Anticommutation bounds for the XY model on a ring of 9 with second-neighbour bonds

With Pauli matrices X, Y, Z on 9 sites, H is the sum of
3XᵢXⱼ − YᵢYⱼ on i–j = 1–2, 1–3, 1–8, 1–9, 2–3, 2–4, 2–9, 3–4, 3–5, 4–5, 4–6, 5–6, 5–7, 6–7, 6–8, 7–8, 7–9, 8–9
Bound its lowest eigenvalue E₀.

Bounds, including those on the stars' eigenvalues, are rounded outwards (lower ones down, upper ones up). Percentages come from the printed bounds.

The 36 terms alone give E₀ ≥ −18×3 − 18×1 = −72. If strings P anticommute in pairs, (Σ cP)² = Σ c². Split H into such groups, and add up their minima:
  3X₁X₂ − Y₁Y₉ ≥ −√10
  −Y₁Y₂ + 3X₂X₃ ≥ −√10
  3X₁X₃ − Y₃Y₅ ≥ −√10
  −Y₁Y₃ + 3X₁X₈ ≥ −√10
  −Y₁Y₈ + 3X₈X₉ ≥ −√10
  3X₁X₉ − Y₂Y₉ ≥ −√10
  −Y₂Y₃ + 3X₂X₉ ≥ −√10
  3X₂X₄ − Y₄Y₆ ≥ −√10
  −Y₂Y₄ + 3X₄X₆ ≥ −√10
  3X₃X₄ − Y₄Y₅ ≥ −√10
  −Y₃Y₄ + 3X₃X₅ ≥ −√10
  3X₄X₅ − Y₅Y₆ ≥ −√10
  3X₅X₆ − Y₅Y₇ ≥ −√10
  3X₅X₇ − Y₇Y₉ ≥ −√10
  3X₆X₇ − Y₇Y₈ ≥ −√10
  −Y₆Y₇ + 3X₆X₈ ≥ −√10
  −Y₆Y₈ + 3X₇X₈ ≥ −√10
  3X₇X₉ − Y₈Y₉ ≥ −√10
So E₀ ≥ −18×√10 ≥ −56.921.

Or split H into stars, each with half of each of one site's bonds. Their lowest eigenvalues are at least −6.114 for {1…9}, so E₀ ≥ −55.026.

From above, take a stabilizer state with Y₁Y₈ = Y₂Y₃ = +1 and X₁X₈ = X₂X₃ = X₄X₅ = X₄X₆ = X₅X₇ = X₇X₉ = −1. Then X₆X₇ = X₄X₅·X₄X₆·X₅X₇ = −1 and X₅X₆ = X₄X₅·X₄X₆ = +1 (frustrated). The other 26 terms average 0, as each anticommutes with one of these (X₁X₂ with Y₁Y₈, Y₁Y₂ with X₁X₈, X₁X₃ with Y₁Y₈, Y₁Y₃ with X₁X₈, X₁X₉ with Y₁Y₈, Y₁Y₉ with X₁X₈, X₂X₄ with Y₂Y₃, Y₂Y₄ with X₂X₃, …). So E₀ ≤ −7×3 − 2×1 + 3 = −20.

Diagonalization certifies −26.80413 ≤ E₀ ≤ −26.80412. Relative to that upper bound, the groups are 112% off, the stars 105% and the stabilizer state 25%. A moment bound minimizes ⟨H⟩ requiring only ⟨O†O⟩ ≥ 0, for O in the span of 1 and:
  the 27 single Paulis (12 moments after symmetry): E₀ ≥ −45.001, 68% off
  the 36 terms, knowing only which anticommute (Lovász): E₀ ≥ −56.921, 112% off
  the terms, with their true products (38 moments): E₀ ≥ −32.387, 21% off
  + all strings on a site or bond (144 moments, 0.1 s): E₀ ≥ −29.660, 11% off
  + products of touching terms (279 moments, 1 s): E₀ ≥ −27.468, 2.5% off
  + products of any two terms (652 moments, 55 s): E₀ ≥ −26.8042, <0.001% off

Uncertified means of each type of term:
term | Lovász | last relaxation | a ground state
XX | −0.949 | −0.269 | −0.269
YY | 0.316 | 0.682 | 0.682